The saturation field of the spin-1 Ising–Heisenberg J₁–J₂ chain with single-ion anisotropy and biquadratic exchange

Each site n ∈ ℤ has a spin Sₙ of length 1 (ħ = 1), and

H = H₀ − h Sᶻ_total, with H₀ = Σₙ [−SᶻₙSᶻₙ₊₁ + 0.75 Sₙ·Sₙ₊₂ + 0.5 [(Sᶻₙ)² + (Sₙ·Sₙ₊₁)²]].

Bracket h_sat, the least h at which the polarized state is a ground state.

Bounds and percentage ranges are rounded outwards (lower ends down, upper ends up), sometimes with a tiny safety margin. Excesses come from the printed numbers.

The polarized state has ⟨H₀⟩ = −1 + 0.75 × 1 + 2 × 0.5 × 1 = 0.75 per site. A magnon (one spin lowered by a step) of momentum k costs h + T(k), with T(k) = 1.5 cos 2k.

With u = cos k, h + T = h + 3u² − 1.5. This is h + 1.5 at k = 0 and h + 1.5 at k = π. Over all k, the largest root in h occurs at cos k = 0. Below it a magnon lowers the energy, so h_sat ≥ h₁ = 1.5, where h + T = 3u².

N magnons that change H₀ by E prove h_sat ≥ −E/N. A site named twice is lowered twice. On Bloch sums of the magnon pairs S₁S₂, S₁S₄, S₁S₆ and S₁S₈ with momentum π, H₀ changes by [[−2, 1.5, 0, 0], [1.5, 0, 1.5, 0], [0, 1.5, 0, 1.5], [0, 0, 1.5, 0]], with lowest level at most −3.0687, so h_sat ≥ 1.5343, above h₁. Each row below limits the span from the first magnon to the last, in sites, which cramps the larger N.

N | greatest span | states | momentum | mean span | h_sat ≥ | above h₁?
2 | 48 | 49 | π | 3.6 | 1.5624 | yes
3 | 24 | 324 | 0.5π | 12.3 | 1.5261 | yes
4 | 12 | 430 | 0 | 7.9 | 1.4416 | no
5 | 8 | 378 | 0.46π | 5.8 | 1.1826 | no
6 | 6 | 216 | π | 4.8 | 0.9893 | no

The two magnons favour S₁S₂ (44%), S₁S₄ (25%) and S₁S₆ (14%), with the rest spread over other configurations.

From above, H is the sum of the translates of

K = −(1/2) (Sᶻ₁Sᶻ₂ + Sᶻ₂Sᶻ₃) + (3/4) S₁·S₃ + (1/6) [(Sᶻ₁)² + (Sᶻ₂)² + (Sᶻ₃)²] + (1/4) [(S₁·S₂)² + (S₂·S₃)²] − h[(1/3) (Sᶻ₁ + Sᶻ₂ + Sᶻ₃)],

whose polarized state lies below all its states with 1, 2, 3 and 4 magnons beyond h ≈ 3.50000, 1.891, 1.388 and 0.946 respectively (no larger number needs more than the highest of these), so h_sat ≤ 3.50001. Longer runs of sites, and added terms that cancel between translates, give these upper bounds:

cluster | equal shares | best terms added | excess over 1.5624 | time
S₁S₂S₃ | 3.50001 | 1.75001 | 12% | 0.07 s
S₁…S₄ | 1.857 | 1.75001 | 12% | 0.1 s
S₁…S₅ | 2.268 | 1.673 | 7.1% | 0.3 s

So 1.5624 ≤ h_sat ≤ 1.673, which exceeds h₁ by 4.1 to 11.6%. The lower bound comes from the row with N = 2 and greatest span 48, and the upper from the row S₁…S₅, by separate certificates that are not printed.

With coupling g on (Sₙ·Sₙ₊₁)², and 2, 3 and 4 magnons kept within spans of only 32, 16 and 10 sites, which can understate or hide their binding:

g | h₁ | reached at | from 2 to 4 magnons | best upper bound on S₁…S₅
0.25 | 1.5 | cos k = 0 | 1.6249 (N = 2) | 1.7631
0.75 | 1.5 | cos k = 0 | 1.5173 (N = 2) | 1.5849
1 | 1.5 | cos k = 0 | not needed | 1.5001
1.5 | 1.5 | cos k = 0 | not needed | 1.5001
2 | 1.5 | cos k = 0 | not needed | 1.5001